Two electrons and a fixed charge of 1.2, lowest ³S state: a lower bound from the local energy, built term by term

Electrons 1 and 2 move around a fixed nucleus of charge 1.2. Their distances from it are a and b, and from each other u, and ∇ acts on the coordinates of both. E is the lowest level with orbital angular momentum 0 whose spatial wave function is antisymmetric in 1 and 2. In atomic units
  H = −∇²/2 + V, with V = −6/(5a) − 6/(5b) + 1/u.
A large variational calculation gives E ≈ −0.73107 (computed), and the continuum for this symmetry starts at −0.72. The task is to prove a lower bound without a basis set.

Use Hylleraas's coordinates s = a + b, t = a − b and u. Let p = ab, and let c = (a² + b² − u²)/(2ab) be the cosine of the angle at the nucleus. So V = 1/u − 6s/(5p), and the configurations are |t| ≤ u ≤ s. The lowest state is unique and has no nodes beyond those that its symmetry forces, so it is χ times a function of s, t and u that is even in t, where χ = st. As ∇²χ = 0, ∇²(χf) = χΔf, where Δf = ∇²f + 2∇χ·∇f/χ. Then
  |∇s|² = 2, |∇t|² = 2, |∇u|² = 2, ∇s·∇t = 0, ∇s·∇u = s(1 − c)/u, ∇t·∇u = t(1 + c)/u, Δs = 4/s + 2s/p, Δt = 4/t − 2t/p, Δu = 8/u.

The local energy of φ = χ exp(−S) is
  W = Hφ/φ = V + ΔS/2 − |∇S|²/2.
For any state ψ of this form, integration by parts gives ⟨ψ|H − W|ψ⟩ = ∫|∇ψ − ψ∇φ/φ|²/2 ≥ 0, so E ≥ inf W (Barta's inequality). Here S must be finite inside the region. It may have cusps, but no kink across a surface, which would add a delta function to W. W is concave in the coefficients of S, so optimizing them is a convex problem with one constraint for each configuration, and only a few constraints are active. Adding a multiple of f to S changes W at the rate Δf/2 − ∇S·∇f. It can raise the best bound by at most its coefficient times the sum of these rates, weighted by the active constraints' Lagrange multipliers. Limits are for ε → 0⁺. Where W diverges, the constraint is that its leading coefficient is not negative, and the rates are those of that coefficient. The rates use the printed coefficients. Multipliers and optimized values are only computed. The multipliers add up to 1, apart from those where W diverges, and negligible ones are left out. “Proved” means that W ≥ the bound, with its denominators cleared, was verified rigorously for all configurations by Bernstein subdivision. Proved bounds are rounded down, and the gaps and their percentages come from the bounds and E as printed.

Start with S = αs + βu, for which
  W = 2α/s + (4β + 1)/u − α² − β² − αβs(1 − c)/u + (5α − 6)s/(5p).
With β = 0 and α = 1.2, E ≥ −1.44 is proved, which leaves a gap of 0.71 to the computed E.
At the optimum, the active constraints are:
  (1) s = 2/ε, t = 1/ε, u = 1/ε (both far away, in line on the same side of the nucleus): W → −α² − β², multiplier 1
  (2) s = 5 + ε, t = 5, u = 5 (electron 2 at the nucleus, in line on the same side of the nucleus): εW → 2α − 2.4, multiplier 1.2

Each new term comes from a scan of simple ones, with constants sized from the variational wave function. Every candidate in turn is added, with all the coefficients roughly optimized, and one is picked by how much of the gap it closes, with a penalty for a long Δf. The other candidates shown are sampled afterwards, favouring those that gain, but leaving out any that beat it or nearly tie. Pairs of the candidates shown are tried too, though some may be skipped. A pair is kept only if it looks clearly better than those tried that include the term picked and have no tiny coefficient. The search also tries dropping a term that it added earlier, or changing any constant in it. These tries are reported only when they are adopted.

Round 1. About 90 candidates are tried for a term γf, including these:
  f = ln(10 + a) + ln(10 + b), Δf = 2/(a(10 + a)) + 2/(s(10 + a)) + 2/(t(10 + a)) − 1/(10 + a)² + 2/(b(10 + b)) + 2/(s(10 + b)) − 2/(t(10 + b)) − 1/(10 + b)².
  f = u²/(50 + u), Δf = 20/(50 + u) − 16u/(50 + u)² + 4u²/(50 + u)³.
  f = su, Δf = 2s(5 − c)/u + 4u/s + 2su/p. It makes ε²W → −γ² at s = 1/ε + 5, t = 0, u = 5, so γ = 0.
  f = t²/u, Δf = −4t²(2 + c)/u³ + 12/u − 4t²/(up).
  f = u/(20 + s)², Δf = 8/(u(20 + s)²) − 4s(1 − c)/(u(20 + s)³) − 8u/(s(20 + s)³) − 4su/(p(20 + s)³) + 12u/(20 + s)⁴.
  f = t²/(s + u), Δf = 12/(s + u) − 4t²/(p(s + u)) − 4t²/(s(s + u)²) − 4t²(3 + c)/(u(s + u)²) − 2st²/(p(s + u)²) + 4st²(1 − c)/(u(s + u)³) + 8t²/(s + u)³.
With all the coefficients optimized again:
  f | rates at (1), (2) | weighted sum | best γ | bound
  ln(10 + a) + ln(10 + b) | 0, 0.2 | 0.24 | 15 | −0.83
  u²/(50 + u) | 0, 0 | 0 | no gain (meaning under about 1% of what is left to gain)
  t²/u | 0, −4 | −4.8 | −0.10 | −1.04
  u/(20 + s)² | 0, −0.0013 | −0.0016 | no gain
  t²/(s + u) | 0.27, −2.5 | −2.7 | −0.30 | −0.91
Keep ln(10 + a) + ln(10 + b), so that S = αs + βu + γ(ln(10 + a) + ln(10 + b)).
With γ = 15, β = −0.006 and α = −0.2, E ≥ −0.83 is proved, which leaves a gap of 0.099.
At the optimum, the active constraints are:
  (1) s = 9.71, t = 8.13, u = 9.71 (in line on opposite sides of the nucleus): multiplier 0.47
  (2) s = 11.4, t = 10, u = 10 (in line on the same side of the nucleus): multiplier 0.4
  (3) s = 1/ε + 1.4, t = 1/ε, u = 1/ε (electron 1 far away, in line on the same side of the nucleus): W → −α² − 10αγ/107 − β² + 10βγ/107 − 50γ²/11449 + 10α/7 + 10350γ/80143 − 12/7, multiplier 0.13
Constraint (3) lies on s = 1/ε + ℓ, t = 1/ε, u = 1/ε for some ℓ, where
  W → 2(5α − 6)/(5ℓ) + 2γ/(ℓ(10 + 0.5ℓ)) − γ/(2(10 + 0.5ℓ)²) − (α + 0.5γ/(10 + 0.5ℓ))² − (β − 0.5γ/(10 + 0.5ℓ))².

Round 2. About 90 candidates are tried for a term δf, including these:
  f = t²/s, Δf = 12/s − 6t²/(sp).
  f = u³/(5 + s)², Δf = 36u/(5 + s)² − 12su(1 − c)/(5 + s)³ − 8u³/(s(5 + s)³) − 4su³/(p(5 + s)³) + 12u³/(5 + s)⁴.
  f = ln(100 + u²), Δf = 20/(100 + u²) − 8u²/(100 + u²)².
  f = t²/(s + u).
With all the coefficients optimized again:
  f | rates at (1), (2), (3) | weighted sum | best δ | bound
  t²/s | −0.038, −0.45, −0.46 | −0.26 | −0.16 | −0.803
  u³/(5 + s)² | −1.6, 1.5, 3.4 | 0.29 | 0.0037 | −0.824
  ln(100 + u²) | −0.14, 0.11, 0 | −0.022 | −0.064 | −0.824
  t²/(s + u) | 0.19, −0.60, −0.47 | −0.21 | −0.33 | −0.782
Keep t²/(s + u), so that S = αs + βu + γ(ln(10 + a) + ln(10 + b)) + δt²/(s + u).
With δ = −0.33, γ = 4, β = −0.085 and α = 0.46, E ≥ −0.785 is proved, which leaves a gap of 0.054.
At the optimum, the active constraints are:
  (1) s = 14.29, t = 12.5, u = 13.12 (70° apart as seen from the nucleus): multiplier 0.76
  (2) s = 7.29, t = 6.12, u = 7.29 (in line on opposite sides of the nucleus): multiplier 0.24
  (3) s = ε, t = 0, u = ε (both at the nucleus, in line on opposite sides of the nucleus): εW → 6α + 4β + 0.6γ + 3δ − 3.8, multiplier 0.0057

Round 3. About 90 candidates are tried for a term ηf, including these:
  f = t²/(5 + u), Δf = 12/(5 + u) − 4t²/(p(5 + u)) − 4t²(3 + c)/(u(5 + u)²) + 4t²/(5 + u)³.
  f = t²/(5 + s), Δf = 12/(5 + s) − 4t²/(p(5 + s)) − 4t²/(s(5 + s)²) − 2st²/(p(5 + s)²) + 4t²/(5 + s)³.
  f = t⁴/s³, Δf = 40t²/s³ + 12t⁴/s⁵ − 14t⁴/(s³p).
  f = ln(30 + a²) + ln(30 + b²), Δf = 6/(30 + a²) + 4a/(s(30 + a²)) + 4a/(t(30 + a²)) − 4a²/(30 + a²)² + 6/(30 + b²) + 4b/(s(30 + b²)) − 4b/(t(30 + b²)) − 4b²/(30 + b²)².
  f = ln(500 + u²), Δf = 20/(500 + u²) − 8u²/(500 + u²)².
With all the coefficients optimized again:
  f | rates at (1), (2), (3) | weighted sum | best η | bound
  t²/(5 + u) | −0.15, −0.075, 0 | −0.13 | −0.028 | −0.779
  t²/(5 + s) | 0.17, −0.47, 0 | 0.016 | no gain
  t⁴/s³ | 1.4, −0.097, 0 | 1.0 | 0.023 | −0.764
  ln(30 + a²) + ln(30 + b²) | 0.0017, 0.050, 0 | 0.013 | 1.0 | −0.771
  ln(500 + u²) | 0.012, −0.025, 0 | 0.0031 | no gain
Keep t⁴/s³, so that S = αs + βu + γ(ln(10 + a) + ln(10 + b)) + δt²/(s + u) + ηt⁴/s³.
With η = 0.023, δ = −0.37, γ = 6, β = −0.095 and α = 0.32, E ≥ −0.766 is proved, which leaves a gap of 0.035.

So far, S = 0.32s − 0.095u + 6(ln(10 + a) + ln(10 + b)) − 0.37t²/(s + u) + 0.023t⁴/s³
gives E ≥ −0.766. The gap is 4.9% of the first one, and 320% of the binding energy. Optimized, all the terms give −0.764, and leaving out one that was added earlier would give:
  without ln(10 + a) + ln(10 + b): −0.904
  without t²/(s + u): −0.824

The search went further. Those steps are left out, as each gained little or was not proved, but they did lead to a better bound. The best one proved is E ≥ −0.758, which leaves a gap of 0.027, and comes from
  S = 0.331s − 0.07u + 5.8(ln(10 + a) + ln(10 + b)) − 0.28t²/(s + u) + 0.03t⁴/s³ − 0.06st²/(200 + s² + t²) − 0.05t²/s.